Band bottom of a hexagonal array of quantum dots with space group P3̄

A particle in the infinite continuum has H = −∇²/(4π²) + V. The cell is spanned by two unit vectors 120° apart and a perpendicular one of length 1. With centres in fractional coordinates, V = −12 in balls of radius 0.17 centred at (2/15, 0.8, 2/3), (0.2, 1/3, 2/3), (1/3, 2/15, 1/3), (2/3, 13/15, 2/3), (0.8, 2/3, 1/3) and (13/15, 0.2, 1/3); and V = 0 elsewhere. Bound its least energy E₀.

Bounds are rounded outwards (lower ones down, upper ones up), and each term in a sum's upper bound is rounded up. Percentage widths come from the printed numbers.

The balls fill f = 6×(4π/3)×0.17³/(√3/2) ≈ 0.14258 of the cell. So ⟨V⟩ ≈ −1.711, its variance is σ² ≈ 17.604, and −12 ≤ E₀ ≤ −1.71. Wave vectors are listed in the reciprocal basis, so exp(2πi G·r) is periodic for integers G = (h, j, l), and |G|² = (4/3)[h² + hj + j² + 0.75l²]. The ground state is periodic, and every wave but the constant has kinetic energy t = |G|² ≥ 1. Temple's bound fails, since 1 − 12 doesn't exceed ⟨V⟩. Capping all those t at 1 lowers H to 1 + V minus the projector on the constant. So E is a lower bound if 1 + V − E is positive, with harmonic mean at least 1. At E = −11.16 that mean is 1/(0.14258/0.16 + 0.85742/12.16) ≈ 1.040.

The Fourier coefficients are V(G) = V f F S, where F = 3(sin x − x cos x)/x³ at x = 2π|G| × radius, and S is the mean of exp(−2πi G·r) over the centres. Let w sum |V(G)|² over a set of equivalent G, so that by Parseval the w total σ². Off the constant, H ≥ t − 12, so by the Schur complement any E below −11 with Σ w/(t − 12 − E) ≤ ⟨V⟩ − E is a lower bound. Try E = −11.25, with F and w calculated from unrounded values:

G | count | t | x | F | S | w | w/(t − 0.75) ≤
(0, 0, 1) | 2 | 1 | 1.07 | 0.890 | −0.5 | 1.1606 | 4.643
(1, 0, 0) | 6 | 4/3 | 1.23 | 0.856 | 0.159 | 0.3269 | 0.561
(1, 0, 1) | 6 | 7/3 | 1.63 | 0.758 | 0.159 | 0.2563 | 0.162
(0, 1, 1) | 6 | 7/3 | 1.63 | 0.758 | −0.319 | 1.0251 | 0.648
(1, 1, 0) | 6 | 4 | 2.14 | 0.612 | −0.348 | 0.7949 | 0.245
(0, 0, 2) | 2 | 4 | 2.14 | 0.612 | −0.5 | 0.5483 | 0.169
(2, −1, 1) | 6 | 5 | 2.39 | 0.534 | 0.411 | 0.8478 | 0.200
(1, 1, 1) | 6 | 5 | 2.39 | 0.534 | −0.064 | 0.02032 | 0.005

The remaining 12.624, or 72% of σ², has t ≥ 16/3 and adds at most 2.755. The total, 9.388, is under ⟨V⟩ − E ≥ 9.539, so E₀ ≥ −11.25, which is worse than −11.16.

In real space, cut out a ball of radius 0.221 around each dot, with a free (Neumann) wall, which can only lower the energy. These don't overlap, and H ≥ 0 between them. At E = −7.72 the radial solution sin(qr)/r has q ≈ 12.999, no node, and u′/u ≈ −15.54 at r = 0.17. The outer solution, with decay rate 17.46 and no slope at the wall, has the lower value −15.57 there. Joined, they make a positive u with Hu ≥ Eu, so E₀ ≥ −7.72, which is better than −11.16.

Now keep all waves below t = Λ, and write [g] for a function's matrix in them. Schur's bound subtracts ([V²] − [V]²)/(Λ − 12 − E) from [V]. Capping the kinetic energy at Λ replaces [V] by [1/(Λ + V − E)]⁻¹ − Λ + E, since a positive g is at least [1/g]⁻¹. Either way, E is a lower bound if t plus that matrix has no eigenvalue below E.

waves | Λ | Ritz (upper) | Schur | capped | width/(⟨V⟩ − E₀) | time
1 | 1 | −1.71 | −12.62 | −11.16 | 181% | 3 ms
21 | 4 | −2.99 | −11.87 | −9.15 | 118% | 4 ms
59 | 19/3 | −5.11 | −10.94 | −8.10 | 57% | 8 ms
145 | 12 | −6.60 | −8.35 | −7.40 | 15% | 23 ms
405 | 25 | −6.89 | −7.20 | −7.13 | 4.6% | 0.2 s
1057 | 44 | −6.940 | −7.055 | −7.036 | 1.8% | 2.3 s

So −7.036 ≤ E₀ ≤ −6.940. The table's percentages take ⟨V⟩ − E₀ as 5.229. From 145 waves on, the width falls about as Λ^−1.6. The Ritz state has kinetic energy 3.4, and 86% of its weight in the balls, which fill 14%.

Second-order perturbation theory has Σw/t ≈ 1.1606 + 0.2452 + 0.1098 + 0.4393 + 0.1987 + 0.1371 + 0.1696 + 0.0041, plus at most 2.367. Its energy, in [−6.55, −4.17], is provably too high.

At other strengths:

V scaled by | ⟨V⟩ | capped, one wave | E₀ from 405 waves
−1 | 1.71 | 0.13 | [0.464, 0.490]
0.25 | −0.43 | −2.20 | [−0.763, −0.743]
1 | −1.71 | −11.16 | [−7.13, −6.89]
4 | −6.84 | −47.15 | [−41.88, −40.96]